# A lower bound from local energies: 5 electrons in 4 orbitals of OF at 1.30 Å

OF, with its nuclei 1.30 Å apart along z. We keep 5 electrons in 4 atom-centred combinations of ROHF/cc-pVTZ orbitals of the doublet, and freeze the other 12. They are 1 = sp(O→F), 2 = sp(F→O), 3 = p(F), 4 = p(O). Only the Coulomb integrals (pp|qq) and the larger exchange integrals (pq|pq) are kept, and the mean field of the others is included in h.

H = Σ h_pq E_pq + ½ Σ (pq|rs) (E_pq E_rs − δ_qr E_ps), where E_pq = a†_p↑ a_q↑ + a†_p↓ a_q↓. It is defined by these rounded integrals, in units of 10 millihartree, with h_pq = h_qp and (pq|rs) = (qp|rs) = (rs|pq). Any others are zero.
h11 = −300, h22 = −376, h33 = −334, h44 = −264, h12 = −46, h34 = −11
(11|11) = 96, (11|22) = 56, (11|33) = 44, (11|44) = 79, (22|22) = 112, (22|33) = 88, (22|44) = 44, (33|33) = 92, (33|44) = 37, (44|44) = 85
(14|14) = 6, (23|23) = 7

Proved bounds are rounded outwards, and the gaps between them come from the printed numbers. Means, estimates and other approximate numbers below are rounded one at a time, so a list of them can miss its exact total in the last digit, and one that shows as zero may just be small. The bounds and gains that are used to compare choices come from unrounded coefficients, so a proof with rounded ones can differ from them. Choices that are combined are tuned again together, so their gains do not simply add.

The aim is to bound the lowest energy E with three up and two down electrons from below, using only a guess at the sizes of the ground state's amplitudes.

## A trial state

For an upper bound use a Gutzwiller state ψ. Start from the determinant with these molecular orbitals, given as unnormalized combinations of orbitals 1 to 4:
two electrons in each of (17, 20, 0, 0) and (0, 0, 4, 1)
one up electron in (0, 0, −1, 4)
Expand it in occupations of the original orbitals, and multiply each term by g_p for every doubly occupied p, with g = (0.75, 0.8, 1, 1).
Let z1 be the number of electrons in orbital 1 minus one, m1 its up electrons minus its down electrons, and so on. Summing exactly over the determinants of ψ gives, after rounding,
⟨z⟩ ≈ (−0.15, 0.15, 0.94, 0.06)
⟨z²⟩ ≈ (0.39, 0.39, 0.94, 0.06)
The off-diagonal elements of h contribute −93.40 to its energy and the rest of H −990.34, both rounded up, so E ≤ −1083.74.

## One square for each pair of determinants

Choose any positive number u_I for each determinant I. If H connects I and J by the element t, take the vector v = u_J |I⟩ ± u_I |J⟩, with the sign of t. The nonnegative operator |t| v v†/(u_I u_J) has that same element, and has |t| u_J/u_I and |t| u_I/u_J on its diagonal. Subtracting one of these for every such pair leaves a diagonal operator, with the values
e_I = H_II − Σ_J |H_IJ| u_J/u_I, summed over J ≠ I.
So E is at least the lowest of these local energies, which is Barta's inequality. The off-diagonal elements of H are the h_pq, for an electron that moves between p and q, and the exchange integrals (pq|pq), for two opposite spins that change places or a pair that moves. Measure the local energies from −1015, the lowest H_II, and write a determinant by what each orbital holds.

Taking every u = 1 gives Gershgorin's bound.

The lowest local energies are those of these determinants, and of any with the same sum:
|↑↓2↑⟩: 3 − 2·46 − 11 = −100
|↓↑2↑⟩: 9 − 2·46 − 11 − 6 = −100
|02↑2⟩: 17 − 2·46 − 11 − 6 = −92
So E ≥ −1015 − 100 = −1115. The mean local energy, weighted by u², is about −19.63.
That mean is the energy of u itself when the signs are ignored, so no choice of u can give a bound above it.

## Improving the guess

Raising u for a determinant raises its own local energy and lowers its neighbours'. So u should grow where the local energy is lowest. Take u to be a product of factors g^f, like a Jastrow factor, where each f is a simple function of the occupations. These are the families to try:
- each orbital's charge: z1, z2, z3, z4
- Gutzwiller factors: z1², z2², z3², z4²
- each orbital's spin: m1, m2, m3, m4
- spins across the strong hops: m1 m2
- charges across the strong hops: z1 z2
- both ends of a strong hop charged: z1² z2²
- other pairs of charges: z1 z3, z1 z4, z2 z3, z2 z4
- other coupled spins: m1 m4, m2 m3, m3 m4
A family is promising if it accounts for much of the variation in the local energy. So each round shows the share of its variance, weighted by u², that a least-squares fit gains from the family. But the bound depends only on the lowest local energies, so a family helps only if it tells those determinants from their neighbours. The last column is the lowest local energy with that family added, when all the g are tuned to make it highest (computed, not proved). We take the best by that column, for up to four rounds. After each choice we tune the g with a preference for values near 1, round them, and then adjust them in steps of 0.01 to raise the bound. That preference, as well as the rounding, can leave the bound below the value in the table.

## Round 1

| family | share of the variance | lowest local energy |
| --- | --- | --- |
| each orbital's charge | 54% | −94.2 |
| Gutzwiller factors | 21% | −96.1 |
| each orbital's spin | 6% | −95.2 |
| spins across the strong hops | 19% | −96.1 |
| charges across the strong hops | 3% | −96.3 |
| both ends of a strong hop charged | 1% | −96.1 |
| other pairs of charges | 55% | −100.0 |
| other coupled spins | 3% | −100.0 |

Take each orbital's charge. Tuning, rounding and adjusting the g gives
u = 0.64^(z1) · 0.73^(z2) · 2.31^(z3) · 0.92^(z4)

The lowest local energies are those of these determinants, and of any with the same sum, where the ratios are shown rounded:
|↑↓2↑⟩: 3 − 46·1.1406 − 46·0.8767 − 11·0.3983 ≈ −94.18
|↓↑2↑⟩: 9 − 46·1.1406 − 46·0.8767 − 6·1.0000 − 11·0.3983 ≈ −94.18
|02↑2⟩: 17 − 92·0.87671 − 11·2.51087 − 6·0.48393 ≈ −94.18
So E ≥ −1015 − 94.19 = −1109.19. The mean local energy, weighted by u², is about −31.85.

## Round 2

| family | share of the variance | lowest local energy |
| --- | --- | --- |
| Gutzwiller factors | 26% | −83.6 |
| each orbital's spin | 32% | −92.1 |
| spins across the strong hops | 44% | −83.9 |
| charges across the strong hops | 0% | −84.2 |
| both ends of a strong hop charged | 0% | −83.9 |
| other pairs of charges | 38% | −91.3 |
| other coupled spins | 3% | −94.1 |

Take Gutzwiller factors. Tuning, rounding and adjusting the g gives
u = 0.52^(z1) · 0.69^(z2) · 1.91^(z3) · 1.47^(z4) · 1.16^(z1²) · 0.71^(z2²) · 1.14^(z3²) · 1.03^(z4²)

The lowest local energies are those of these determinants, and of any with the same sum, where the ratios are shown rounded:
|2↑20⟩: 16 − 6·7.9915 − 46·0.8122 − 22·0.6555 ≈ −83.73
|02↑2⟩: 17 − 92·0.915 − 11·1.438 − 6·0.125 ≈ −83.75
|202↑⟩: 73 − 92·1.61113 − 11·0.69537 − 7·0.13051 ≈ −83.79
So E ≥ −1015 − 83.79 = −1098.79. The mean local energy, weighted by u², is about −16.87.

## Round 3

| family | share of the variance | lowest local energy |
| --- | --- | --- |
| each orbital's spin | 23% | −82.4 |
| spins across the strong hops | 25% | −83.6 |
| charges across the strong hops | 2% | −83.4 |
| both ends of a strong hop charged | 2% | −83.6 |
| other pairs of charges | 16% | −71.9 |
| other coupled spins | 6% | −83.6 |

Take other pairs of charges. Tuning, rounding and adjusting the g gives
u = 0.62^(z1) · 0.79^(z2) · 1.9^(z3) · 1.09^(z4) · 0.88^(z1²) · 0.88^(z2²) · 1.34^(z3²) · 0.74^(z4²) · 1.24^(z1 z3) · 1.02^(z1 z4) · 1.14^(z2 z3) · 1.44^(z2 z4)

The lowest local energies are those of these determinants, and of any with the same sum, where the ratios are shown rounded:
|↑↓2↑⟩: 3 − 46·0.90716 − 46·0.66107 − 11·0.31681 ≈ −72.62
|↓↑2↑⟩: 9 − 46·0.90716 − 46·0.66107 − 6·1.00000 − 11·0.31681 ≈ −72.62
|02↑2⟩: 17 − 92·0.7179 − 11·2.0555 − 6·0.1560 ≈ −72.59
So E ≥ −1015 − 72.63 = −1087.63. The mean local energy, weighted by u², is about −43.92.

## Round 4

| family | share of the variance | lowest local energy |
| --- | --- | --- |
| each orbital's spin | 46% | −70.4 |
| spins across the strong hops | 54% | −71.9 |
| charges across the strong hops | 0% | −71.9 |
| both ends of a strong hop charged | 1% | −71.9 |
| other coupled spins | 13% | −71.9 |

Take each orbital's spin. Tuning, rounding and adjusting the g gives
u = 0.6^(z1) · 0.84^(z2) · 1.73^(z3) · 1.14^(z4) · 0.77^(z1²) · 1.01^(z2²) · 0.95^(z3²) · 0.67^(z4²) · 1.38^(z1 z3) · 1.06^(z1 z4) · 1.16^(z2 z3) · 1.38^(z2 z4) · 0.73^(m1) · 0.71^(m2) · 1.16^(m3) · 1.68^(m4)

The lowest local energies are those of these determinants, and of any with the same sum, where the ratios are shown rounded:
|↑↓2↑⟩: 3 − 46·0.89013 − 46·0.64275 − 11·0.32089 ≈ −71.04
|↑2↑↓⟩: 6 − 6·5.29630 − 46·0.52964 − 11·1.17590 − 11·0.72265 ≈ −71.03
|022↑⟩: 35 − 46·1.1234 − 46·1.0627 − 11·0.4970 ≈ −71.03
So E ≥ −1015 − 71.05 = −1086.05. The mean local energy, weighted by u², is about −57.62.

## Where the slack is

The bound is about 2.31 below the upper bound. In ψ the squares account for 1.45 of that, and local energies above the lowest for 0.85. Rounding accounts for the remaining 0.01. A perfect u would give about −1084.79 (computed, not proved), which is the lowest energy if every off-diagonal element of H is made negative. The rest of the way to E is the price of ignoring the signs, which can't all be favourable around every loop of moves.

## Result

So −1086.05 ≤ E ≤ −1083.74 is proved for this Hamiltonian. The window is 2.31 wide (about 23 millihartree). Diagonalizing in floating point gives E ≈ −1084.76, which isn't part of the proof.

# The same method for 5 electrons in 4 orbitals of OF at 1.95 Å

OF, with its nuclei 1.95 Å apart along z. We keep 5 electrons in 4 atom-centred combinations of ROHF/cc-pVTZ orbitals of the doublet, and freeze the other 12. They are 1 = p(O→F), 2 = p(F→O), 3 = py(F), 4 = py(O). Only the Coulomb integrals (pp|qq) and the larger exchange integrals (pq|pq) are kept, and the mean field of the others is included in h. Off-diagonal elements of h that are smaller than 30 millihartree are dropped.

H = Σ h_pq E_pq + ½ Σ (pq|rs) (E_pq E_rs − δ_qr E_ps), where E_pq = a†_p↑ a_q↑ + a†_p↓ a_q↓. It is defined by these rounded integrals, in units of 10 millihartree, with h_pq = h_qp and (pq|rs) = (qp|rs) = (rs|pq). Any others are zero.
h11 = −229, h22 = −307, h33 = −302, h44 = −221, h12 = −10
(11|11) = 80, (11|22) = 32, (11|33) = 29, (11|44) = 74, (22|22) = 91, (22|33) = 81, (22|44) = 29, (33|33) = 91, (33|44) = 26, (44|44) = 86
(14|14) = 4, (23|23) = 5

The aim is to bound the lowest energy E with three up and two down electrons from below, using only a guess at the sizes of the ground state's amplitudes.

## A trial state

For an upper bound use a Gutzwiller state ψ. Start from the determinant with these molecular orbitals, given as unnormalized combinations of orbitals 1 to 4:
two electrons in each of (3, 4, 0, 0) and (0, 0, 1, 0)
one up electron in (0, 0, 0, 1)
Expand it in occupations of the original orbitals, and multiply each term by g_p for every doubly occupied p, with g = (0.35, 0.35, 1, 1).
Summing exactly over the determinants of ψ gives, after rounding,
⟨z⟩ ≈ (−0.07, 0.07, 1.00, 0.00)
⟨z²⟩ ≈ (0.13, 0.13, 1.00, 0.00)
The off-diagonal elements of h contribute −12.755 to its energy and the rest of H −864.366, both rounded up, so E ≤ −877.12.

## One square for each pair of determinants

The off-diagonal elements of H are the h_pq, for an electron that moves between p and q, and the exchange integrals (pq|pq), for two opposite spins that change places or a pair that moves. Measure the local energies from −872, the lowest H_II, and write a determinant by what each orbital holds.

Taking every u = 1 gives Gershgorin's bound.

The lowest local energies are those of these determinants, and of any with the same sum:
|↑↓2↑⟩: 0 − 2·10 = −20
|↓↑2↑⟩: 4 − 2·10 − 4 = −20
|↑2↑↓⟩: 5 − 10 − 4 = −9
So E ≥ −872 − 20 = −892. The mean local energy, weighted by u², is about 42.00.

## Improving the guess

Take u to be a product of factors g^f, like a Jastrow factor, where each f is a simple function of the occupations. These are the families to try:
- each orbital's charge: z1, z2, z3, z4
- Gutzwiller factors: z1², z2², z3², z4²
- each orbital's spin: m1, m2, m3, m4
- spins across the strong hops: m1 m2
- charges across the strong hops: z1 z2
- both ends of a strong hop charged: z1² z2²
- other pairs of charges: z1 z3, z1 z4, z2 z3, z2 z4
- other coupled spins: m1 m4, m2 m3
The last column is the lowest local energy with that family added, when all the g are tuned to make it highest (computed, not proved).

## Round 1

| family | share of the variance | lowest local energy |
| --- | --- | --- |
| each orbital's charge | 64% | −20.0 |
| Gutzwiller factors | 23% | −14.9 |
| each orbital's spin | 2% | −18.6 |
| spins across the strong hops | 2% | −14.9 |
| charges across the strong hops | 2% | −15.8 |
| both ends of a strong hop charged | 3% | −14.9 |
| other pairs of charges | 58% | −20.0 |
| other coupled spins | 2% | −20.0 |

Take Gutzwiller factors. Tuning, rounding and adjusting the g gives
u = 0.87^(z1²) · 0.86^(z2²)

The lowest local energies are those of these determinants, and of any with the same sum, where the ratios are shown rounded:
|↑↓2↑⟩: 0 − 20·0.7482 ≈ −14.96
|↓↑2↑⟩: 4 − 20·0.7482 − 4·1.0000 ≈ −14.96
|02↑2⟩: 16 − 20·1.3365 − 4·1.0000 ≈ −14.73
So E ≥ −872 − 14.97 = −886.97. The mean local energy, weighted by u², is about 39.61.

## Round 2

| family | share of the variance | lowest local energy |
| --- | --- | --- |
| each orbital's charge | 51% | −10.4 |
| each orbital's spin | 0% | −14.0 |
| spins across the strong hops | 1% | −14.9 |
| charges across the strong hops | 0% | −13.7 |
| both ends of a strong hop charged | 0% | −14.9 |
| other pairs of charges | 73% | −6.9 |
| other coupled spins | 0% | −14.9 |

Take other pairs of charges. Tuning, rounding and adjusting the g gives
u = 0.52^(z1²) · 0.66^(z2²) · 1.16^(z1 z3) · 0.62^(z1 z4) · 1.47^(z2 z3) · 1.7^(z2 z4)

The lowest local energies are those of these determinants, and of any with the same sum, where the ratios are shown rounded:
|↑↓2↑⟩: 0 − 10·0.435 − 10·0.271 ≈ −7.06
|↓↑2↑⟩: 4 − 10·0.435 − 4·1.000 − 10·0.271 ≈ −7.06
|022↑⟩: 39 − 20·2.2993 ≈ −6.99
So E ≥ −872 − 7.06 = −879.06. The mean local energy, weighted by u², is about 23.36.

## Round 3

| family | share of the variance | lowest local energy |
| --- | --- | --- |
| each orbital's charge | 4% | −6.9 |
| each orbital's spin | 1% | −6.1 |
| spins across the strong hops | 1% | −6.9 |
| charges across the strong hops | 4% | −6.9 |
| both ends of a strong hop charged | 2% | −6.9 |
| other coupled spins | 0% | −6.9 |

Take each orbital's spin. Tuning, rounding and adjusting the g gives
u = 0.37^(z1²) · 0.96^(z2²) · 1.14^(z1 z3) · 0.62^(z1 z4) · 1.47^(z2 z3) · 1.71^(z2 z4) · 0.93^(m1) · 0.81^(m2) · 1.32^(m4)

The lowest local energies are those of these determinants, and of any with the same sum, where the ratios are shown rounded:
|↑↓2↑⟩: 0 − 10·0.399 − 10·0.240 ≈ −6.39
|↓↑2↑⟩: 4 − 10·0.5259 − 10·0.3163 − 4·0.4964 ≈ −6.41
|↑2↑↓⟩: 5 − 4·2.015 − 10·0.336 ≈ −6.42
So E ≥ −872 − 6.42 = −878.42. The mean local energy, weighted by u², is about 18.16.

## Round 4

| family | share of the variance | lowest local energy |
| --- | --- | --- |
| each orbital's charge | 3% | −6.1 |
| spins across the strong hops | 1% | −6.0 |
| charges across the strong hops | 3% | −6.1 |
| both ends of a strong hop charged | 1% | −6.1 |
| other coupled spins | 0% | −6.1 |

None of these beats the previous table's best by more than 2 millihartree, so stop.

## Where the slack is

The bound is about 1.30 below the upper bound. In ψ the squares account for 1.11 of that, and local energies above the lowest for 0.19. A perfect u would give about −878.01 (computed, not proved), which is the lowest energy if every off-diagonal element of H is made negative. That is E itself, to these digits, so the fermions' signs cost nothing here.

## Result

So −878.42 ≤ E ≤ −877.12 is proved for this Hamiltonian. The window is 1.30 wide (about 13 millihartree). Diagonalizing in floating point gives E ≈ −878.01, which isn't part of the proof.

# The same method for 7 electrons in 6 orbitals of the radical [CH2]C1=NC1=C

The radical C₄H₄N (SMILES [CH2]C1=NC1=C, with its heavy atoms numbered from the left). Bond lengths in Å: C1–C2, C4–C5 1.33. We keep 7 electrons in 6 atom-centred combinations of ROHF/6-31G orbitals of the doublet, and freeze the other 28. They are 1 = sp(N), 2 = p(C1), 3 = p(C2), 4 = p(C4), 5 = p(C5), 6 = p(N). Only the Coulomb integrals (pp|qq) and the larger exchange integrals (pq|pq) are kept, and the mean field of the others is included in h. Off-diagonal elements of h that are smaller than 30 millihartree are dropped.

H = Σ h_pq E_pq + ½ Σ (pq|rs) (E_pq E_rs − δ_qr E_ps), where E_pq = a†_p↑ a_q↑ + a†_p↓ a_q↓. It is defined by these rounded integrals, in units of 5 millihartree, with h_pq = h_qp and (pq|rs) = (qp|rs) = (rs|pq). Any others are zero.
h11 = −589, h22 = −321, h33 = −434, h44 = −434, h55 = −321, h66 = −553, h23 = −31, h34 = −25, h36 = −25, h45 = −31, h46 = −25
(11|11) = 154, (11|22) = 36, (11|33) = 58, (11|44) = 58, (11|55) = 36, (11|66) = 130, (22|22) = 120, (22|33) = 67, (22|44) = 37, (22|55) = 27, (22|66) = 39, (33|33) = 130, (33|44) = 64, (33|55) = 37, (33|66) = 67, (44|44) = 130, (44|55) = 67, (44|66) = 67, (55|55) = 120, (55|66) = 39, (66|66) = 143
(16|16) = 20

The aim is to bound the lowest energy E with four up and three down electrons from below, using only a guess at the sizes of the ground state's amplitudes.

## A trial state

For an upper bound use a Gutzwiller state ψ. Start from the determinant with these molecular orbitals, given as unnormalized combinations of orbitals 1 to 6:
two electrons in each of (1, 0, 0, 0, 0, 0), (0, 20, 15, 2, −4, 9) and (0, −4, 2, 15, 20, 9)
one up electron in (0, −11, −1, −1, −11, 20)
Expand it in occupations of the original orbitals, and multiply each term by g_p for every doubly occupied p, with g = (1, 0.45, 0.9, 0.9, 0.45, 0.5).
Summing exactly over the determinants of ψ gives, after rounding,
⟨z⟩ ≈ (1.00, 0.03, −0.03, −0.03, 0.03, 0.01)
⟨z²⟩ ≈ (1.00, 0.29, 0.34, 0.34, 0.29, 0.16)
The off-diagonal elements of h contribute −146.584 to its energy and the rest of H −1914.939, both rounded up, so E ≤ −2061.52.

## One square for each pair of determinants

The off-diagonal elements of H are the h_pq, for an electron that moves between p and q, and the exchange integrals (pq|pq), for two opposite spins that change places or a pair that moves. Measure the local energies from −1960, the lowest H_II, and write a determinant by what each orbital holds.

Taking every u = 1 gives Gershgorin's bound.

The lowest local energies are those of these determinants, and of any with the same sum:
|2↑↓↑↓↑⟩: 0 − 4·31 − 4·25 = −224
|↑↑↓↑↓2⟩: 49 − 4·31 − 4·25 = −175
|220↓↑↑⟩: 57 − 4·31 − 4·25 = −167
So E ≥ −1960 − 224 = −2184. The mean local energy, weighted by u², is about 8.07.

## Improving the guess

Take u to be a product of factors g^f, like a Jastrow factor, where each f is a simple function of the occupations. These are the families to try:
- each orbital's charge: z1, z2, z3, z4, z5, z6
- Gutzwiller factors: z1², z2², z3², z4², z5², z6²
- each orbital's spin: m1, m2, m3, m4, m5, m6
- spins across the strong hops: m2 m3, m3 m4, m3 m6, m4 m5, m4 m6
- charges across the strong hops: z2 z3, z3 z4, z3 z6, z4 z5, z4 z6
- both ends of a strong hop charged: z2² z3², z3² z4², z3² z6², z4² z5², z4² z6²
- other pairs of charges: z1 z3, z1 z4, z1 z6, z2 z4, z2 z6, z5 z6
- other coupled spins: m1 m6
The last column is the lowest local energy with that family added, when all the g are tuned to make it highest (computed, not proved).

## Round 1

| family | share of the variance | lowest local energy |
| --- | --- | --- |
| each orbital's charge | 60% | −224.0 |
| Gutzwiller factors | 21% | −165.6 |
| each orbital's spin | 1% | −207.6 |
| spins across the strong hops | 9% | −159.6 |
| charges across the strong hops | 24% | −190.0 |
| both ends of a strong hop charged | 11% | −192.3 |
| other pairs of charges | 21% | −224.0 |
| other coupled spins | 0% | −224.0 |

Take spins across the strong hops. Tuning, rounding and adjusting the g gives
u = 0.85^(m2 m3) · 0.85^(m3 m4) · 0.78^(m3 m6) · 0.85^(m4 m5) · 0.78^(m4 m6)

The lowest local energies are those of these determinants, and of any with the same sum, where the ratios are shown rounded:
|2↑↓↑↓↑⟩: 0 − 62·0.9263 − 50·0.7225 − 62·0.5636 − 50·0.6141 ≈ −159.20
|2↓↑↑↓↑⟩: 0 − 124·1.282 ≈ −158.97
|20202↑⟩: 99 − 62·1.5083 − 50·1.1765 − 62·0.9176 − 50·1.0000 ≈ −160.23
So E ≥ −1960 − 160.24 = −2120.24. The mean local energy, weighted by u², is about −2.27.

## Round 2

| family | share of the variance | lowest local energy |
| --- | --- | --- |
| each orbital's charge | 62% | −159.6 |
| Gutzwiller factors | 13% | −146.3 |
| each orbital's spin | 1% | −153.4 |
| charges across the strong hops | 33% | −146.7 |
| both ends of a strong hop charged | 4% | −145.2 |
| other pairs of charges | 21% | −140.5 |
| other coupled spins | 0% | −159.6 |

Take other pairs of charges. Tuning, rounding and adjusting the g gives
u = 0.69^(m2 m3) · 0.79^(m3 m4) · 0.77^(m3 m6) · 0.72^(m4 m5) · 0.8^(m4 m6) · 0.99^(z1 z4) · 0.99^(z1 z6) · 1.29^(z2 z4) · 1.34^(z2 z6) · 1.1^(z5 z6)

The lowest local energies are those of these determinants, and of any with the same sum, where the ratios are shown rounded:
|2↑↓↓↑↑⟩: 0 − 62·0.67253 − 50·0.56142 − 31·0.73648 − 31·0.72182 − 25·0.54346 − 25·0.53265 ≈ −141.88
|2↑↑20↓⟩: 59 − 31·1.4207 − 31·1.3854 − 25·1.4090 − 25·1.2399 − 25·1.0043 − 25·0.8861 ≈ −141.47
|2↑0202⟩: 118 − 62·1.543 − 25·2.091 − 25·1.853 − 25·0.996 − 25·0.882 − 31·0.579 ≈ −141.17
So E ≥ −1960 − 141.88 = −2101.88. The mean local energy, weighted by u², is about −11.05.

## Round 3

| family | share of the variance | lowest local energy |
| --- | --- | --- |
| each orbital's charge | 54% | −140.5 |
| Gutzwiller factors | 9% | −133.6 |
| each orbital's spin | 1% | −139.6 |
| charges across the strong hops | 28% | −136.7 |
| both ends of a strong hop charged | 2% | −138.5 |
| other coupled spins | 0% | −140.5 |

Take Gutzwiller factors. Tuning, rounding and adjusting the g gives
u = 0.83^(m2 m3) · 0.83^(m3 m4) · 0.79^(m3 m6) · 0.83^(m4 m5) · 0.79^(m4 m6) · 0.98^(z1 z3) · 0.98^(z1 z4) · 0.97^(z1 z6) · 1.24^(z2 z4) · 1.33^(z2 z6) · 1.1^(z5 z6) · 0.77^(z2²) · 1.03^(z3²) · 1.06^(z4²) · 0.79^(z5²) · 0.84^(z6²)

The lowest local energies are those of these determinants, and of any with the same sum, where the ratios are shown rounded:
|202↑↓↑⟩: 59 − 31·2.3641 − 31·1.1132 − 31·1.0164 − 31·0.6953 − 25·0.6889 − 25·0.6377 ≈ −135.02
|2↑0202⟩: 118 − 62·1.61494 − 25·1.95896 − 25·1.34953 − 25·1.32954 − 25·0.91592 − 31·0.44423 ≈ −134.75
|2202↑0⟩: 139 − 62·1.5968 − 25·1.8184 − 20·1.7689 − 25·1.2527 − 25·1.0722 − 25·0.7386 − 31·0.5575 ≈ −134.71
So E ≥ −1960 − 135.03 = −2095.03. The mean local energy, weighted by u², is about −13.93.

## Round 4

| family | share of the variance | lowest local energy |
| --- | --- | --- |
| each orbital's charge | 51% | −129.8 |
| each orbital's spin | 0% | −130.3 |
| charges across the strong hops | 38% | −120.7 |
| both ends of a strong hop charged | 2% | −123.6 |
| other coupled spins | 0% | −133.6 |

Take charges across the strong hops. Tuning, rounding and adjusting the g gives
u = 0.79^(m2 m3) · 0.88^(m3 m4) · 0.83^(m3 m6) · 0.8^(m4 m5) · 0.83^(m4 m6) · 1.06^(z1 z6) · 0.93^(z2 z4) · 0.84^(z2 z6) · 0.9^(z5 z6) · 0.5^(z2²) · 0.82^(z3²) · 0.83^(z4²) · 0.53^(z5²) · 0.65^(z6²) · 0.51^(z2 z3) · 0.81^(z3 z4) · 0.69^(z3 z6) · 0.56^(z4 z5) · 0.7^(z4 z6)

The lowest local energies are those of these determinants, and of any with the same sum, where the ratios are shown rounded:
|2↑↓↓↑↑⟩: 0 − 62·0.5990 − 62·0.5927 − 25·0.5116 − 25·0.5064 − 25·0.4554 − 25·0.4507 ≈ −121.99
|2↑↑↓↑↓⟩: 0 − 62·0.666 − 50·0.749 − 25·0.912 − 25·0.812 ≈ −121.84
|2↑↓02↑⟩: 57 − 31·1.687 − 31·1.501 − 31·0.605 − 31·0.459 − 25·0.559 − 25·0.459 − 25·0.437 − 25·0.434 ≈ −122.04
So E ≥ −1960 − 122.04 = −2082.04. The mean local energy, weighted by u², is about −59.09.

## Where the slack is

The bound is about 20.52 below the upper bound. In ψ the squares account for 14.80 of that, and local energies above the lowest for 5.72. A perfect u would give about −2072.00 (computed, not proved), which is the lowest energy if every off-diagonal element of H is made negative. The rest of the way to E is the price of ignoring the signs, which can't all be favourable around every loop of moves.

## Result

So −2082.04 ≤ E ≤ −2061.52 is proved for this Hamiltonian. The window is 20.52 wide (about 103 millihartree). Diagonalizing in floating point gives E ≈ −2062.70, which isn't part of the proof.